A particle in a wavy disc with the harmonics 3, 4 and 6

A hard wall follows (1.5ρ cos t, ρ sin t), with ρ = 1 + 0.1 cos 3t + 0.05 cos 4t − 0.05 cos 6t. Bound the lowest eigenvalue λ of the continuum −∇² inside.

Bounds, including those on the sums u and v, are rounded outwards (lower ones down, upper ones up). Percentages come from the printed bounds.

The area is 1.51125π, so Faber–Krahn gives λ ≥ 3.826. In polar coordinates, these two sums solve −∇²ψ = k²ψ exactly, for k = 2.01 and 2.13:

u = J₀(2.01r) − 0.15 J₁(2.01r) cos θ + 0.41 J₂(2.01r) cos 2θ + 0.49 J₃(2.01r) cos 3θ + 1.7 J₄(2.01r) cos 4θ − 0.25 J₅(2.01r) cos 5θ − 14 J₆(2.01r) cos 6θ
v = J₀(2.13r) − 0.27 J₁(2.13r) cos θ + 0.39 J₂(2.13r) cos 2θ + 0.47 J₃(2.13r) cos 3θ + 1.3 J₄(2.13r) cos 4θ − 11 J₆(2.13r) cos 6θ

Along the part of the wall that symmetry doesn't repeat, with each term rounded to three decimals and left out if that gives zero:

t | r, θ | u on the wall | v on the wall
0° | 1.650, 0.0° | −0.348 − 0.032 + 0.196 + 0.177 + 0.300 − 0.016 − 0.270 = 0.007 | −0.382 − 0.035 + 0.178 + 0.183 + 0.269 − 0.286 = −0.073
15° | 1.613, 10.1° | −0.331 − 0.036 + 0.185 + 0.148 + 0.214 − 0.009 − 0.117 = 0.054 | −0.370 − 0.044 + 0.171 + 0.153 + 0.192 − 0.124 = −0.022
30° | 1.427, 21.1° | −0.212 − 0.054 + 0.147 + 0.063 + 0.020 + 0.002 + 0.074 = 0.040 | −0.273 − 0.082 + 0.141 + 0.067 + 0.018 + 0.079 = −0.050
45° | 1.121, 33.7° | 0.081 − 0.068 + 0.064 − 0.016 − 0.062 + 0.003 + 0.031 = 0.033 | 0.009 − 0.117 + 0.064 − 0.018 − 0.058 + 0.033 = −0.087
60° | 0.945, 49.1° | 0.282 − 0.057 − 0.019 − 0.047 − 0.046 + 0.001 − 0.005 = 0.109 | 0.216 − 0.102 − 0.020 − 0.052 − 0.043 − 0.006 = −0.007
75° | 0.993, 68.1° | 0.226 − 0.032 − 0.104 − 0.057 + 0.002 − 0.002 − 0.011 = 0.022 | 0.158 − 0.057 − 0.106 − 0.063 + 0.002 − 0.012 = −0.078
90° | 1.100, 90.0° | 0.104 − 0.163 + 0.082 + 0.030 = 0.053 | 0.032 − 0.164 + 0.077 + 0.032 = −0.023
105° | 1.141, 111.9° | 0.059 + 0.030 − 0.122 + 0.080 + 0.004 + 0.003 − 0.024 = 0.030 | −0.013 + 0.052 − 0.123 + 0.087 + 0.004 − 0.026 = −0.019
120° | 1.174, 130.9° | 0.023 + 0.052 − 0.025 + 0.079 − 0.099 − 0.002 − 0.018 = 0.010 | −0.049 + 0.088 − 0.025 + 0.086 − 0.092 − 0.019 = −0.011
135° | 1.301, 146.3° | −0.104 + 0.058 + 0.073 + 0.022 − 0.103 − 0.006 + 0.070 = 0.010 | −0.173 + 0.094 + 0.071 + 0.024 − 0.095 + 0.076 = −0.003
150° | 1.427, 158.9° | −0.212 + 0.054 + 0.147 − 0.063 + 0.020 − 0.002 + 0.074 = 0.018 | −0.273 + 0.082 + 0.141 − 0.067 + 0.018 + 0.079 = −0.020
165° | 1.405, 169.9° | −0.194 + 0.059 + 0.184 − 0.117 + 0.141 + 0.005 − 0.056 = 0.022 | −0.257 + 0.091 + 0.178 − 0.125 + 0.129 − 0.060 = −0.044
180° | 1.350, 180.0° | −0.148 + 0.066 + 0.193 − 0.126 + 0.164 + 0.007 − 0.093 = 0.063 | −0.215 + 0.104 + 0.188 − 0.135 + 0.151 − 0.100 = −0.007

A fine grid with a bound on the second derivative proves u ≥ 0.0064 and v ≤ −0.0016 on the whole wall. As v(0) = 1, a nodal domain of v lies inside, so λ ≤ 2.13² = 4.5369. If u were negative somewhere inside, that nodal domain would have the level 2.01², and so by Faber–Krahn an area of at least 1.431π. For r ≤ 0.3, |Jₘ(x)| ≤ (x/2)ᵐ/m! gives u ≥ J₀(0.603) − 0.067 > 0. The remaining area 1.42125π is too small. So u is positive, and by Barta λ ≥ 2.01² = 4.0401. Linear programs for the coefficients, which must leave a margin for the gaps in the grid, give:

highest order | lower | upper | gap/upper | time
0 | 2.12 | 6.55 | 68% | 0.2 s
1 | 2.42 | 5.22 | 54% | 0.2 s
2 | 3.39 | 5.00 | 32% | 0.3 s
4 | 3.82 | 4.78 | 20% | 0.5 s
7 | 4.10 | 4.51 | 9.1% | 0.8 s
11 | 4.18 | 4.43 | 5.6% | 1.0 s
17 | 4.24 | 4.37 | 3.0% | 1.9 s

The best lower bound, 4.24, beats Faber–Krahn by 11%.